Stability against breakup of charges (−1, +3, +1, −1, −2) of masses (10, 3, 3, 1, 1)

Five point charges move in continuous three-dimensional space, with H = Σ pᵢ²/2mᵢ + Σᵢ<ⱼ qᵢqⱼ/rᵢⱼ and ħ = 1. Particles 1 to 5 have charges −1, +3, +1, −1, −2 and masses 10, 3, 3, 1, 1. E is the bottom of the spectrum, at zero total momentum. Labels such as 12 name groups of particles. Is there a bound state, and by how much?

All bounds are rounded outwards (lower ones down, upper ones up). Percentages come from the printed numbers and, except the first trial function's, are rounded down.

By the HVZ theorem the continuum starts at the lowest breakup into two fragments. A trial energy proves binding only against lower bounds on those. A fragment with no attraction counts as 0, and a pair with attraction −g/r and ν = 1/mᵢ + 1/mⱼ has −g²/(2ν). Triples are bounded below by a verified local energy (Barta) or by their pairs, and quadruples by a splitting into triples. Upper bounds come from Gaussians or from their own breakups. Rounded outwards:
12: g = 3, ν = 13/30, energy [−10.38462, −10.38461]
13: g = 1, ν = 13/30, energy [−1.15385, −1.15384]
24: g = 3, ν = 4/3, energy −3.375
25: g = 6, ν = 4/3, energy −13.5
34: g = 1, ν = 4/3, energy −0.375
35: g = 2, ν = 4/3, energy −1.5
123: [−10.39896, −10.38461], not shown to be below its pair 12
124: [−12.21896, −12.19251], at least 17% below its pair 12
125: [−18.11904, −18.07058], at least 33% below its pair 25
134: [−1.15544, −1.15384], not shown to be below its pair 13
135: [−1.50658, −1.50000], not shown to be below its pair 35
234: [−3.37972, −3.37500], not shown to be below its pair 24
235: [−13.51936, −13.50000], not shown to be below its pair 25
245: [−14.03968, −14.00052], at least 3.7% below its pair 25
345: [−1.50280, −1.50000], not shown to be below its pair 35
1234: [−12.23896, −12.19251]
1235: [−18.23107, −18.07080]
1245: [−18.18925, −18.07058]
1345: [−1.54685, −1.50000]
2345: [−14.10659, −14.00052]

The breakups are:
fragments | their charges | energy
125 + 34 | 0, 0 | [−18.49404, −18.44558]
1235 + 4 | +1, −1 | [−18.23107, −18.07080]
1245 + 3 | −1, +1 | [−18.18925, −18.07058]
245 + 13 | 0, 0 | [−15.19353, −15.15436]
134 + 25 | −1, +1 | [−14.65544, −14.65384]
2345 + 1 | +1, −1 | [−14.10659, −14.00052]
124 + 35 | +1, −1 | [−13.71896, −13.69251]
235 + 14 | +2, −2 | [−13.51936, −13.50000]
1234 + 5 | +2, −2 | [−12.23896, −12.19251]
345 + 12 | −2, +2 | [−11.88742, −11.88461]
123 + 45 | +3, −3 | [−10.39896, −10.38461]
135 + 24 | −2, +2 | [−4.88158, −4.87500]
234 + 15 | +3, −3 | [−3.37972, −3.37500]
1345 + 2 | −3, +3 | [−1.54685, −1.50000]
145 + 23 | −4, +4 | 0
The lowest is 125 + 34.

A first trial function is exp(−Σ aᵢⱼrᵢⱼ²), with a₁₂ = 12, a₁₃ = 0.010, a₂₄ = 0.0097, a₂₅ = 3.4, a₃₄ = 0.15, a₃₅ = 0.0043 and the rest zero. Its kinetic energy is (3/2)Σaν ≈ (3/2)(12 × 13/30 + 0.010 × 13/30 + 0.0097 × 4/3 + 3.4 × 4/3 + 0.15 × 4/3 + 0.0043 × 4/3) ≈ 14.93. Each ⟨1/r⟩ is √(8/(πΩ)), where Ω is the pair's resistance in a network of conductances aᵢⱼ: Ω₁₂ = 0.08329, Ω₁₃ = 42.75, Ω₁₄ = 43.98, Ω₁₅ = 0.3770, Ω₂₃ = 42.74, Ω₂₄ = 43.97, Ω₂₅ = 0.2938, Ω₃₄ = 6.419, Ω₃₅ = 42.93, Ω₄₅ = 44.16. The potential energy is −3 × 5.529 − 0.2441 + 0.2406 + 2 × 2.599 + 3 × 0.2441 − 3 × 0.2407 − 6 × 2.944 − 0.6298 − 2 × 0.2436 + 2 × 0.2401 ≈ −29.68. The total, about −14.75, is 20% short of −18.49404.

Sums of such Gaussians, with every aᵢⱼ locally optimized as a random search adds terms, under a growing cap on their widths, give in ball arithmetic the upper bounds U. Margins are relative, and rounded down.
Gaussians | U | margin below −18.49404 | below −18.44558 (no proof) | seconds
1 | −15.063 | −18.6% | −18.4% | 0.09
4 | −17.901 | −3.21% | −2.96% | 0.4
12 | −18.360 | −0.725% | −0.464% | 1.3
35 | −18.43664 | −0.311% | −0.0485% | 3.0
100 | −18.44545 | −0.263% | −7.05×10⁻⁴% | 7.3
300 | −18.44585 | −0.261% | 0.00146% | 29

The best U is 2.7×10⁻⁴ below the fragments' own upper bound, but two upper bounds prove nothing. Binding stays unproved until 125 + 34 can be shown to lie above −18.44585. A separate splitting of H into triples gives E ≥ −19.241, so the binding energy is at most 0.796.

In the last trial state (⟨1/r⟩ is rounded so as to raise the energy, and ⟨r⟩ is uncertified):
pairs | qᵢqⱼ | ⟨1/r⟩ | ⟨r⟩ | ⟨r⟩ of the pair alone
12 | −3 | 6.3982 | 0.241 | 0.217
13 | −1 | 0.010505 | 121 | 0.650
14 | +1 | 0.010505 | 121 | –
15 | +2 | 2.9146 | 0.462 | –
23 | +3 | 0.010506 | 121 | –
24 | −3 | 0.010504 | 121 | 0.667
25 | −6 | 3.7960 | 0.404 | 0.333
34 | −1 | 0.74999 | 2.00 | 2.00
35 | −2 | 0.010505 | 121 | 1.00
45 | +2 | 0.010505 | 121 | –